Extinction rate of a population with infection, coalescence and death by crowding

Each site of an infinite chain is empty (0) or holds a particle (1). Strings of adjacent sites change as follows:
1 → 0 at rate 1
10 → 11 and 01 → 11 at rate 0.5 each
11 → 10 and 11 → 01 at rate 0.5 each
111 → 101 at rate 1.5
Bound the gap α above the empty state: the supremum of the rates at which the mean particle number decays exponentially from every finite start.

Bounds are rounded outwards (lower ones down, upper ones up). The percentage width comes from the printed bounds.

Let [w] count the occurrences of a pattern w, with * for any site, and let a prime denote the expected rate of change. Empty sites can be eliminated, as in [10] = [1] − [11]. Then
[1]′ = −2[11] − 1.5[111]
[11]′ = [1] − 4[11] + [1*1] − 5[111]
[1*1]′ = [11] − 2[1*1] − 2[111] + [1**1] − [1*11] − [11*1] − 3[1111]
[111]′ = [11] + [1*1] − 8.5[111] + 0.5[1*11] + 0.5[11*1] − 5[1111]

Lower bounds. These equations need not close. It is enough to find a combination F, at least a multiple of the particle number, with F′ ≤ −γF in every finite configuration; then α ≥ γ.
- F = [1] has F′ = −2[11] − 1.5[111]. On the configurations 1, 11, 101, 111, 1001, 1011, 1101, 1111, −F′/F is 0, 1.00, 0, 1.83, 0, 0.67, 0.67, 2.25. In general −F′ = 2[11] + 1.5[111] ≥ 0, which does not show decay.
- F = 50[1] − 23[11] = 27[1] + 23[01] has F′ = −23[1] − 8[11] − 23[1*1] + 40[111]. On the configurations 1, 11, 101, 111, 1001, 1011, 1101, 1111, −F′/F is 0.46, 0.70, 0.69, 0.65, 0.46, 0.79, 0.79, 0.63. In general −F′ − 0.46F = 1.58[11] + 17[011] + 23[101] ≥ 0, so α ≥ 0.46.
- F = 100[1] − 57[11] − 14[1*1] + 18[111] = 47[1] + 35[01] + 14[001] + 4[010] has F′ = −57[1] + 32[11] − 11[1*1] + 10[111] − 14[1**1] + 23[1*11] + 23[11*1] − 48[1111]. On the configurations 1, 11, 101, 111, 1001, 1011, 1101, 1111, −F′/F is 0.57, 0.57, 0.67, 0.57, 0.64, 0.62, 0.62, 0.63. In general −F′ − 0.56F = 0.3[1] + 0.7[01] + 0.84[101] + 9[0101] + 0.62[0110] + 14[1001] + 9[1010] + 15.38[1111] ≥ 0, so α ≥ 0.56.

Upper bounds. Ending the process once its particles span more than 3 sites only speeds the decay. The shapes 1, 11, 101, 111 then have the generator G = [[−2,1,0,0], [3,−4,0,1], [2,0,−4,1], [0,3,3.5,−7.5]]. The vector f = (29, 36, 27, 30) has −Gf = (22, 27, 20, 22.5) ≤ 0.759f, so α ≤ 0.759. Widths 2, 4, 6, 9, 12 with f optimized give 1.00, 0.663, 0.604, 0.5891, 0.58752 (the last in 4 s).

An F with F′ ≥ −γF likewise gives α ≤ γ. Linear programs over the patterns up to each length, verified in integers, give:
length | α ≥ | α ≤ | seconds
1 | none | 3.50 | 0.2
2 | 0.464 | 1.00 | 0.2
3 | 0.571 | 0.721 | 0.2
4 | 0.5853 | 0.637 | 0.3
5 | 0.58702 | 0.609 | 0.4
6 | 0.58728 | 0.5967 | 0.7
8 | 0.58733 | 0.5893 | 12

So 0.58733 ≤ α ≤ 0.58752, a width of 0.032% of the upper bound. Of the lengths tried, 2 is the first to prove exponential extinction.